Lowest level of a polyomino of 17 squares with free and attractive walls

· A · B · ·
· C D E F ·
G H I J K ·
L M N O P Q

In the union of these 17 unit squares, a particle has the energy ∫|∇ψ|² + ∮αψ², so that ∂ψ/∂n + αψ = 0 on the boundary. Here α = −1 along the bottom of LMNOPQ, the left of B and the right of B; and α = 0 (free, or Neumann) on every other wall. Bound the lowest eigenvalue λ, in the continuum. Also bound s = ∫ψ² over the walls with α = −1, for the normalized ground state.

Bounds are rounded outwards (lower ones down, upper ones up). Gaps and the bounds on s come from the printed numbers.

A constant ψ gives λ ≤ (−1×8)/17 = −8/17. Along a straight run of squares, the energy per unit probability is at least the lowest level of an interval with the same length and end coefficients.

direction | runs | length | α at the ends | level ≥
along x | A | 1 | 0, 0 | 0
along x | B | 1 | −1, −1 | −2.383
along x | CDEF | 4 | 0, 0 | 0
along x | GHIJK | 5 | 0, 0 | 0
along x | LMNOPQ | 6 | 0, 0 | 0
along y | ACHM, BEJO | 4 | −1, 0 | −1.002
along y | DIN, FKP | 3 | −1, 0 | −1.010
along y | GL | 2 | −1, 0 | −1.067
along y | Q | 1 | −1, 0 | −1.440

No square's two runs are cheaper than B's, so slicing gives λ ≥ −3.385.

From above, try a piecewise bilinear ψ with these corner values:

 ·  1  1  5  5  ·  ·
 ·  1  1  3  3  2  ·
 2  2  2  2  3  3  ·
 4  4  4  5  6  8 11
10 10 11 13 16 19 20

Summed over A to Q, ∫|∇ψ|² = (0 + 24 + 6 + 10 + 4 + 4 + 24 + 24 + 40 + 60 + 106 + 216 + 256 + 352 + 514 + 700 + 628)/6 = 1484/3 and ∫ψ² = (36 + 588 + 84 + 148 + 274 + 274 + 336 + 336 + 400 + 606 + 952 + 1872 + 2020 + 2626 + 3856 + 5752 + 7882)/36 = 14021/18. The integral of ψ² is 3857/3 where α = −1. So λ ≤ −2034/2003 ≤ −1.015.

Hersch's method gives each shared edge its own number p, and adds p∫ψ² over that edge to the energy on one side and −p∫ψ² on the other, which changes nothing in total. Each square then separates into intervals with these Robin coefficients at their ends (α at walls), and λ is at least the lowest square's level. The table gives each interval's two coefficients and its ground state, with rounded constants and coordinates measured within the square, and adds up the exact levels, each rounded down.

square | x ends: ground state | y ends: ground state | level ≥
A | (0, 0): 1 | (−0.92, 0): cosh(1.13(1−y)) | −1.284
B | (−1, −1): cosh(1.54x − 0.77) | (1.81, 0): cos(1.05(1−y)) | −2.383 + 1.095 = −1.288
C | (0, −1.29): cosh(1.44x) | (0.08, 0.92): cos(0.891y − 0.090) | −2.082 + 0.793 = −1.289
D | (1.29, −1.41): cosh(1.42x + 1.5) | (0.97, 0): cos(0.851(1−y)) | −2.011 + 0.723 = −1.288
E | (1.41, 1.22): cos(1.46x − 0.77) | (0.86, −1.81): cosh(1.84y + 0.51) | 2.138 − 3.398 = −1.260
F | (−1.22, 0): cosh(1.38(1−x)) | (0.81, 0): cos(0.795(1−y)) | −1.915 + 0.631 = −1.284
G | (0, −0.3): cosh(0.577x) | (−0.73, 0): cosh(0.973(1−y)) | −0.333 − 0.948 = −1.281
H | (0.3, −0.68): cosh(0.815x + 0.39) | (−0.47, −0.08): cosh(0.789(1−y) − 0.10) | −0.665 − 0.622 = −1.287
I | (0.68, −0.17): cos(0.580x − 0.86) | (−0.33, −0.97): cosh(1.27y − 0.27) | 0.335 − 1.615 = −1.280
J | (0.17, −0.08): cos(0.272x − 0.56) | (−0.25, −0.86): cosh(1.16y − 0.22) | 0.074 − 1.357 = −1.283
K | (0.08, 0): cos(0.279(1−x)) | (−0.35, −0.81): cosh(1.17y − 0.31) | 0.077 − 1.361 = −1.284
L | (0, −0.18): cosh(0.437x) | (−1, 0.73): cosh(1.04(1−y) + 0.86) | −0.192 − 1.092 = −1.284
M | (0.18, −0.22): cosh(0.284x + 0.75) | (−1, 0.47): cosh(1.09(1−y) + 0.46) | −0.081 − 1.197 = −1.278
N | (0.22, −0.2): sinh(0.154x + 0.87) | (−1, 0.33): cosh(1.12(1−y) + 0.30) | −0.024 − 1.261 = −1.285
O | (0.2, −0.15): cos(0.140x − 0.96) | (−1, 0.25): cosh(1.14(1−y) + 0.22) | 0.019 − 1.300 = −1.281
P | (0.15, −0.16): cosh(0.185x + 1.1) | (−1, 0.35): cosh(1.12(1−y) + 0.32) | −0.035 − 1.251 = −1.286
Q | (0.16, 0): cos(0.390(1−x)) | (−1, 0): cosh(1.20(1−y)) | 0.151 − 1.440 = −1.289

Hence λ ≥ −1.289, set by C and Q. Subdividing tightens this. Each row below uses the optimal p on its grid for the lower bound, and Rayleigh–Ritz with piecewise biquadratic functions for the upper one. Graded parts grow as 1:3:5:… from both ends.

parts per side | numbers p | functions | lower | upper | gap/(−upper) | time
1 | 23 | 91 | −1.285 | −1.186 | 8.3% | 8 ms
2 equal | 114 | 317 | −1.270 | −1.202 | 5.7% | 10 ms
4 graded | 500 | 1177 | −1.232 | −1.214 | 1.5% | 40 ms
8 graded | 2088 | 4529 | −1.2210 | −1.2165 | 0.37% | 0.2 s
16 graded | 8528 | 17761 | −1.2181 | −1.2169 | 0.099% | 0.8 s

If α = −1 is changed to β, the old ground state shows that the new level is at most −1.2169 + (β + 1)s.

β | lower | upper | hence
−1.5 | −2.5664 | −2.5629 | s ≤ 2.70
−1.1 | −1.4558 | −1.4533 | s ≤ 2.39
−0.9 | −1.0045 | −1.0029 | s ≥ 2.12
−0.5 | −0.38482 | −0.38458 | s ≥ 1.66

The best biquadratic trial state has s = 2.26, with 43.2% along the right of B, 43.0% along the left of B and 13.8% along the bottom of LMNOPQ.